Building a superpotential for a Song–Lin-type potential for bottom–charm mesons, one function at a time

In the continuum in three dimensions, H = −0.4∇² + V(r), in GeV and GeV⁻¹, for a reduced mass of 1.25, with V(r) = −0.9/√r + 0.5√r. Bound the lowest level E with ℓ = 2 and with ℓ = 4 by factorizing H. Errors are relative to the kinetic energy.

Bounds are rounded outwards (lower ones down, upper ones up). Errors come from the printed numbers, unless stated otherwise.

For ℓ = 2 and any φ(r), let A = d/dr − 3/r + φ. On reduced radial functions H = 0.4A†A + L, where L = V + 0.4(φ′ + 6φ/r − φ²), so E ≥ inf L (Barta), as A†A ≥ 0. If the solution of Au = 0 has a finite norm and energy, it gives the upper bound ⟨L⟩. Maximizing inf L is a convex problem. Of 29 candidate terms, each step adds the one that does best and can be rounded and proved in interval arithmetic, with near ties going to the shorter formula. A few of the others, picked by rank, are compared with it, using unrounded and uncertified optima. The tables give each step's bounds, L at a few radii, and the time to round and prove the lower bound. Errors are measured from the middle of the node count's interval.

1. Alone, r^(1/4) leaves an error of 7.1%. Using a constant instead would make it 2.2 times as large, and using 1/(10 + r) instead would make it 3.3 times as large. With φ = 0.7r^(1/4), L = 1.75/r^(3/4) − 0.9/√r + 0.304√r ≥ 0.771, tightest at r ≈ 3.4. Here u = r³ exp(−0.56r^(5/4)).
2. Adding r/(100 + r²) removes 94% of the error. That gain would be 99% as large with r e^(−0.1r), 6.3% with 1/(5 + r) and under 1% with 1/r. With φ = 0.41r^(1/4) + 12.16r/(100 + r²), L = 1.025/r^(3/4) − 0.9/√r + 0.43276√r + 34.048/(100 + r²) − 3.98848r^(5/4)/(100 + r²) − 68.87424r²/(100 + r²)² ≥ 0.7948, tightest at r ≈ 2.4 and 4.5. Here u = r³ (100 + r²)^(−6.08) exp(−0.328r^(5/4)).
3. Adding r e^(−r²) removes 21% of the error. That gain would be 95% as large with r/(4 + r²), 15% with 1/(2 + r) and under 1% with 1/r. With φ = 0.403r^(1/4) + 12.43r/(100 + r²) − 0.07r e^(−r²), L = 1.0075/r^(3/4) − 0.9/√r + 0.4350364√r + 34.804/(100 + r²) − 4.007432r^(5/4)/(100 + r²) − 71.74596r²/(100 + r²)² − 0.196e^(−r²) + 0.022568r^(5/4) e^(−r²) + 0.056r²e^(−r²) + 0.69608r²e^(−r²)/(100 + r²) − 0.00196r²e^(−2r²) ≥ 0.7951, tightest at r ≈ 2.5 and 4.6.

A validated node count gives 0.7962273 < E < 0.7962274, with a kinetic energy near 0.357.
step | lower | error | upper | error | L(1) | L(2.4) | L(3.5) | L(4.7) | L(7) | time
1 | 0.771 | 7.1% | 0.7983 | 0.58% | 1.154 | 0.798 | 0.772 | 0.792 | 0.871 | 20 ms
2 | 0.7948 | 0.40% | 0.796259 | 0.0089% | 0.8486 | 0.7949 | 0.7954 | 0.7949 | 0.8147 | 70 ms
3 | 0.7951 | 0.32% | 0.796250 | 0.0063% | 0.7995 | 0.7952 | 0.7959 | 0.7952 | 0.8139 | 0.1 s

Refitting without one term multiplies the final unrounded error by ∞ (r^(1/4)), 24 (r/(100 + r²)) and 1.4 (r e^(−r²)). At step 2 the dual optimum (uncertified), the lowest-energy distribution that these terms can't rule out, puts probabilities 0.42 and 0.58 at r ≈ 2.3 and 4.5. Its ⟨r⟩ ≈ 3.58 and ⟨V⟩ ≈ 0.438 compare with the true 3.58 and 0.439.

For ℓ = 4, L = V + 0.4(φ′ + 10φ/r − φ²).

1. Alone, r^(1/4) leaves an error of 4.8%. Using a constant instead would make it 2.0 times as large, and using 1/(20 + r) instead would make it 2.8 times as large. With φ = 0.65r^(1/4), L = 2.665/r^(3/4) − 0.9/√r + 0.331√r ≥ 1.134, tightest at r ≈ 5.3. Here u = r⁵ exp(−0.52r^(5/4)).
2. Adding r e^(−0.05r) removes 98% of the error. That gain would be 99% as large with r/√(100 + r²). With φ = 0.31r^(1/4) + 0.12382r e^(−0.05r), L = 1.271/r^(3/4) − 0.9/√r + 0.46156√r + 0.544808e^(−0.05r) − 0.0024764r e^(−0.05r) − 0.03070736r^(5/4) e^(−0.05r) − 0.00613255696r²e^(−0.1r) ≥ 1.15242, tightest at r ≈ 4.1 and 6.7. Here u = r⁵ exp(−0.248r^(5/4) + 49.528e^(−0.05r) + 2.4764r e^(−0.05r)).
3. Adding r/(1 + r²) removes 16% of the error. That gain would be 97% as large with r e^(−0.04r²). With φ = 0.35r^(1/4) + 0.113r e^(−0.05r) − 0.0967r/(1 + r²), φ′ = 0.0875/r^(3/4) + 0.00565(20 − r)e^(−0.05r) + 0.0967(1 + r)(r − 1)/(1 + r²)² and L ≥ 1.15248, tightest at r ≈ 3.9 and 6.1.

A validated node count gives 1.15279536 < E < 1.15279537, with a kinetic energy near 0.388.
step | lower | error | upper | error | L(2) | L(4.1) | L(5.4) | L(6.9) | L(9) | time
1 | 1.134 | 4.8% | 1.1546 | 0.47% | 1.416 | 1.151 | 1.134 | 1.153 | 1.206 | 20 ms
2 | 1.15242 | 0.097% | 1.1527985 | 0.00081% | 1.1744 | 1.15242 | 1.15258 | 1.15243 | 1.15528 | 60 ms
3 | 1.15248 | 0.081% | 1.1527989 | 0.00091% | 1.16154 | 1.15250 | 1.15254 | 1.15267 | 1.15688 | 0.1 s

At step 3 the dual optimum (uncertified), the lowest-energy distribution that these terms can't rule out, puts probabilities 0.34 and 0.66 at r ≈ 3.71 and 6.34. Its ⟨r⟩ ≈ 5.45 and ⟨V⟩ ≈ 0.764 compare with the true 5.46 and 0.764.

These factorizations alone put the excitation energy between 0.3562 and 0.3577.